When does the well (1 + r²)/(1 + r)⁸ first bind in the s wave? Pointwise and averaged bounds

Take H = −∇² − g v(r) (ħ = 1, mass ½) in the continuum in three dimensions, with v(r) = (1 + r²)/(1 + r)⁸. Bound states with ℓ = 0 appear at g = g₁, g₂, …. Write the radial function at zero energy as f/r, and bound g₁ by iterating from f₀ = 1. Compare the start 1 − 1/(1 + r), and the case of v multiplied by 1/(1 + r)².

Bounds are rounded outwards (lower ones down, upper ones up), and Temple's parameter ρ is rounded down. Errors and gaps come from the printed numbers.

Let h = Gf be the bounded solution of −h″ = v f with h(0) = 0. G has a positive kernel and eigenvalues 1/gⱼ, so g₁ lies between the extremes of f/Gf for any positive f (Collatz–Wielandt). Put fₙ₊₁ = Gfₙ and y = 1 + r.

v f₀ = 1/y⁶ − 2/y⁷ + 2/y⁸
f₁ = 13/420 − 1/(20y⁴) + 1/(15y⁵) − 1/(21y⁶)
f₀/f₁ has its minimum 1/(13/420) = 420/13 ≈ 32.308 at r = ∞, and diverges at r = 0.
v f₁ = 13/(420y⁶) − 13/(210y⁷) + 13/(210y⁸) − 1/(20y¹⁰) + 1/(6y¹¹) − 59/(210y¹²) + 8/(35y¹³) − 2/(21y¹⁴)
f₂ = 103289/151351200 − 13/(8400y⁴) + 13/(6300y⁵) − 13/(8820y⁶) + 1/(1440y⁸) − 1/(540y⁹) + 59/(23100y¹⁰) − 2/(1155y¹¹) + 1/(1638y¹²)
f₁/f₂ has its minimum (13/420)/(103289/151351200) = 4684680/103289 ≈ 45.355 at r = ∞, and has its maximum, from the slopes, (16/105)/(3166/1576575) = 120120/1583 ≈ 75.881 at r = 0. Indeed f₁ − (4684680/103289)f₂ = z⁴(1 − z)(125139 − 41713z + 77467z² + 77467z³ − 117728z⁴ + 402792z⁵ − 315120z⁶ + 171600z⁷)/6197340 ≥ 0, with z = 1/y. Then f₃ and f₄ are found in the same way, but not written out.

G is symmetric, so aᵢ₊ⱼ = ∫₀^∞ v fᵢ fⱼ dr depends only on i + j, and each aₖ/aₖ₊₁ is a Rayleigh quotient above g₁.
a₀ = 1/5 − 1/3 + 2/7 = 16/105 ≈ 0.1523810
a₁ = 13/2100 − 13/1260 + 13/1470 − 1/180 + 1/60 − 59/2310 + 2/105 − 2/273 = 3166/1576575 ≈ 0.002008151, a₀/a₁ = 120120/1583 ≈ 75.88124
a₂ ≈ 0.000037050354, a₁/a₂ = 257699736/4754557 ≈ 54.20058
a₃ ≈ 7.1398697×10⁻⁷, a₂/a₃ ≈ 51.89220
a₄ ≈ 1.3876444×10⁻⁸, a₃/a₄ ≈ 51.45317

Temple's inequality needs a number ρ ≤ g₂. Here Tr G = ∫ r v dr = 13/420 ≈ 0.030952, so g₁ ≤ a₁/a₂ ≤ 54.21 gives g₂ ≥ 1/(13/420 − 1/54.21) ≥ 79.9. With ρ = 79.9, g₁ ≥ (ρaₖ₊₁ − aₖ)/(ρaₖ₊₂ − aₖ₊₁) if the numerator is positive, and k = 0 gives about 0.00807028/0.000952173. The row for fₙ gives the extremes of fₙ₋₁/fₙ, and then Temple's lower and Rayleigh's upper bound from the unrounded moments up to a₂ₙ, each pair with its relative gap.

iterate | least ratio | greatest | gap/g₁ | Temple | Rayleigh | gap/g₁
f₁ | 32.3 | none | open | 8.4 | 54.3 | 89%
f₂ | 45.3 | 75.9 | 60% | 50.65 | 51.46 | 1.6%
f₃ | 49.6 | 54.3 | 9.2% | 51.296 | 51.3357 | 0.077%
f₄ | 50.90 | 51.90 | 1.9% | 51.3272 | 51.32943 | 0.0043%

A validated node count gives 51.329056 < g₁ < 51.329057, and g₂ ≈ 218.0. Measured from the middle of that interval, the last step divided the least ratio's error by 4.0 and Rayleigh's by 18. Knowing g₂ ≥ 218 would raise Temple's bound at f₂ to 51.317, and cut its error from 1.3% to 0.023%.

Starting instead from f₀ = 1 − 1/(1 + r):
v f₀ = 1/y⁶ − 3/y⁷ + 4/y⁸ − 2/y⁹
f₁ = 1/105 − 1/(20y⁴) + 1/(10y⁵) − 2/(21y⁶) + 1/(28y⁷)
f₀/f₁ has an interior minimum just above 44.7 at r ≈ 0.11, and has its maximum 1/(1/105) = 105 at r = ∞.
v f₁ = 1/(105y⁶) − 2/(105y⁷) + 2/(105y⁸) − 1/(20y¹⁰) + 1/(5y¹¹) − 83/(210y¹²) + 179/(420y¹³) − 11/(42y¹⁴) + 1/(14y¹⁵)
f₂ = 963/5605600 − 1/(2100y⁴) + 1/(1575y⁵) − 1/(2205y⁶) + 1/(1440y⁸) − 1/(450y⁹) + 83/(23100y¹⁰) − 179/(55440y¹¹) + 11/(6552y¹²) − 1/(2548y¹³)
f₁/f₂ has its minimum, from the slopes, (3/140)/(1223/2802800) = 60060/1223 ≈ 49.109 at r = 0, and has its maximum (1/105)/(963/5605600) = 160160/2889 ≈ 55.438 at r = ∞. Indeed f₁ − (60060/1223)f₂ = (1 − z)³(1117 + 3351z + 6702z² + 11170z³ − 10587z⁴ + 12131z⁵ + 4364z⁶ + 2802z⁷ − 27590z⁸ + 25300z⁹ − 19800z¹⁰)/1027320 ≥ 0, with z = 1/y.
a₀ = 1/5 − 2/3 + 1 − 3/4 + 2/9 = 1/180 ≈ 0.005555556
a₁ = 2663/25225200 ≈ 0.0001055690, a₀/a₁ = 140140/2663 ≈ 52.62486
a₂ ≈ 2.0462864×10⁻⁶, a₁/a₂ = 433515096/8402995 ≈ 51.59055
So a₁/a₂ gives g₁ ≤ 51.60, an error of 0.53% instead of 5.8%, and f₁/f₂ lies between 49.1 and 55.5, a gap of 12% instead of 60%.

For v multiplied by 1/(1 + r)², from f₀ = 1:
v f₀ = 1/y⁸ − 2/y⁹ + 2/y¹⁰
f₁ = 1/63 − 1/(42y⁶) + 1/(28y⁷) − 1/(36y⁸)
f₀/f₁ has its minimum 1/(1/63) = 63 at r = ∞, and diverges at r = 0.
v f₁ = 1/(63y⁸) − 2/(63y⁹) + 2/(63y¹⁰) − 1/(42y¹⁴) + 1/(12y¹⁵) − 37/(252y¹⁶) + 8/(63y¹⁷) − 1/(18y¹⁸)
f₂ = 25667/140343840 − 1/(2646y⁶) + 1/(1764y⁷) − 1/(2268y⁸) + 1/(6552y¹²) − 1/(2184y¹³) + 37/(52920y¹⁴) − 1/(1890y¹⁵) + 1/(4896y¹⁶)
f₁/f₂ has its minimum (1/63)/(25667/140343840) = 2227680/25667 ≈ 86.792 at r = ∞, and has its maximum, from the slopes, (29/252)/(29041/35085960) = 4037670/29041 ≈ 139.03 at r = 0. Indeed f₁ − (2227680/25667)f₂ = z⁶(1 − z)(19386 − 9693z + 12924z² + 12924z³ + 12924z⁴ + 12924z⁵ − 15636z⁶ + 70044z⁷ − 60788z⁸ + 38220z⁹)/2156028 ≥ 0, with z = 1/y.
a₀ = 1/7 − 1/4 + 2/9 = 29/252 ≈ 0.1150794
a₁ = 1/441 − 1/252 + 2/567 − 1/546 + 1/168 − 37/3780 + 1/126 − 1/306 = 29041/35085960 ≈ 0.0008277100, a₀/a₁ = 4037670/29041 ≈ 139.0334
a₂ ≈ 8.181432×10⁻⁶, a₁/a₂ ≈ 101.1693
a₃ ≈ 8.402489×10⁻⁸, a₂/a₃ ≈ 97.36915
a₄ ≈ 8.689670×10⁻¹⁰, a₃/a₄ ≈ 96.69514
Tr G = 1/63 ≈ 0.015873 and g₁ ≤ a₁/a₂ ≤ 101.17 allow ρ = 166. Temple's quotient at f₂ is about (5.76670×10⁻⁶)/(6.02236×10⁻⁸), so the moments give 95.75 ≤ g₁ ≤ 96.70, while f₁/f₂ lies between 86.7 and 139.1. These gaps are 0.98% and 54% of the node count's g₁ ≈ 96.52.